Closed-walk bounds for the Γ-matrix Kitaev model on the bilayer breathing kagome lattice, K = (2, 3, 1)

Spins 3/2, each with five anticommuting Hermitian matrices Γ that square to 1, sit on the infinite bilayer breathing kagome lattice. Its 2D cell has six sites (A1 to A6), and A2(1,−1) is A2 shifted by (1,−1) cells. Each cell's 15 bonds form three symmetry classes:
class 1, K₁ = 2: A1–A2, A1–A3, A2–A3, A4–A5, A4–A6, A5–A6 (in a layer, making triangles)
class 2, K₂ = 3: A1–A2(1,−1), A1–A3(0,−1), A2–A3(−1,0), A4–A5(0,−1), A4–A6(1,−1), A5–A6(1,0) (in a layer, making triangles)
class 3, K₃ = 1: A1–A4, A2–A6, A3–A5 (rungs, making dimers)
A site uses a different Γ for each of its bonds in H = Σ K ΓᵢΓⱼ. Bound the ground-state energy per site, e, without assuming a flux sector.

Bounds are rounded outwards (lower ones down, upper ones up), and any percentage after “over” down. Gaps come from the printed bounds.

Kitaev's mapping turns H into free Majorana fermions with conserved bond signs uᵢⱼ = −uⱼᵢ = ±1. For the best signs, e = −⟨|ε|⟩/2, averaged over the eigenvalues ε of Mᵢⱼ = iKuᵢⱼ. Row sums show |ε| ≤ 11. The moments μₙ = ⟨εⁿ⟩ count closed walks, and odd loops cancel against their reverses. Let w₁, w₂, w₃, w₄, w₅, w₆, w₇ be the mean product of iu around these loops, from −1 (π flux) to 1:
w₁: A1–A4–A5(0,−1)–A3(0,−1), three squares a cell
w₂: A1–A2–A6–A4, three squares a cell
w₃: A1–A3–A2(1,0)–A1(1,0)–A3(1,−1)–A2(1,−1), two hexagons a cell
w₄: A1–A3(0,−1)–A5(0,−1)–A4–A6(1,−1)–A2(1,−1), three hexagons a cell
w₅: A1–A3–A5–A4–A5(0,−1)–A3(0,−1), six hexagons a cell
w₆: A1–A2–A6–A4–A5(0,−1)–A3(0,−1), six hexagons a cell
w₇: A1–A2–A6–A4–A5–A3, three hexagons a cell
With ΣK² = 27 at A1,
  μ₂ = 27
  μ₄ = 1263 + 36w₁ + 16w₂
  μ₆ = 68413 + 4752w₁ + 2352w₂ + 864w₃ + 486w₄ + 432w₅ + 432w₆ + 96w₇
  μ₈ = 3996227 + 465840w₁ + 252000w₂ + 141696w₃ + 69336w₄ + 77760w₅ + 77760w₆ + 17536w₇ + 182016v
where −1 ≤ v ≤ 1 averages the 156 further loops a cell that 8 steps can trace.

Cauchy–Schwarz gives e ≥ −√μ₂/2 ≥ −2.5981. An even polynomial that touches t = |ε| from above at 3 and 15/2 uses more:
  1075275 + 179091t² − 2448t⁴ + 16t⁶ − 833490t = (t − 3)²(2t − 15)²(531 + 84t + 4t²) ≥ 0.
Averaging gives 833490⟨|ε|⟩ ≤ 3913516 − 12096w₁ − 1536w₂ + 13824w₃ + 7776w₄ + 6912w₅ + 6912w₆ + 1536w₇, which is at most 3964108, at w₁ = −1, w₂ = −1, w₃ = 1, w₄ = 1, w₅ = 1, w₆ = 1 and w₇ = 1. So e ≥ −991027/416745 > −2.3781.

For a trial sector, take u = 1 along each bond as listed, but −1 on A2–A3(−1,0), A5–A6(1,0), A1–A4, A1(0,1)–A3 and A4(0,1)–A6(1,0), repeated by (1,0) and (1,−2). Then w₁ = −1, w₂ = −1/3, w₃ = 1, w₄ = 1, w₅ = 1/3, w₆ = 1/3 and w₇ = 1/3, and this sector has μ₄ = 3665/3 and μ₆ = 64547. Hölder's inequality gives e ≤ −√(μ₂³/μ₄)/2 ≤ −2.0069, and polynomials under |ε| of degree 8 and 60 give −2.2431 and −2.3324. An uncertified band sum is −2.3324.

Any even polynomial above |ε| on [0, 11] bounds e from below once every loop is given its worst flux. A linear program picks one of each degree, and Sturm's theorem checks it. The last two columns describe the uncertified optimum, and like the gap they use the loop relations.
degree | loop types | e ≥ | with loop relations | relative gap to −2.3324 | touches at t | w₁, w₂, w₃, w₄
2 | 0 | −2.5981 | −2.5981 | 11% | 5.2 | –
4 | 2 | −2.5020 | −2.5020 | 7.3% | 4.7, 11.0 | −1, −1
6 | 7 | −2.3776 | −2.3776 | 1.9% | 3.1, 7.4 | −1, −1, 1, 1
8 | 29 | −2.3755 | −2.3724 | 1.7% | 3.0, 7.3, 11.0 | −1, −1, 1, 1
10 | 190 | −2.3755 | −2.3551 | 0.97% | 2.5, 5.5, 7.7 | −0.92, −0.92, 0.92, 1
The 3442 loop relations at degree 10 are among the linear inequalities that follow when two loops' signs fix that of a third.

The best lower bound is the table's entry for degree 10 with loop relations, from a separate polynomial that isn't printed. So −2.3551 ≤ e ≤ −2.3324. At degree 10 with the loop relations, w₁ ≥ 0.51 would force e ≥ −2.3322, so over 24% of those squares have π flux; and w₂ ≥ 0.71 would force e ≥ −2.3321, so over 14% of those squares have π flux. The 0.0227 between the bounds is too wide for this energy argument to fix the sign of w₁, w₂ or w₃. Only w₁, w₂ and w₃ were tested in this way.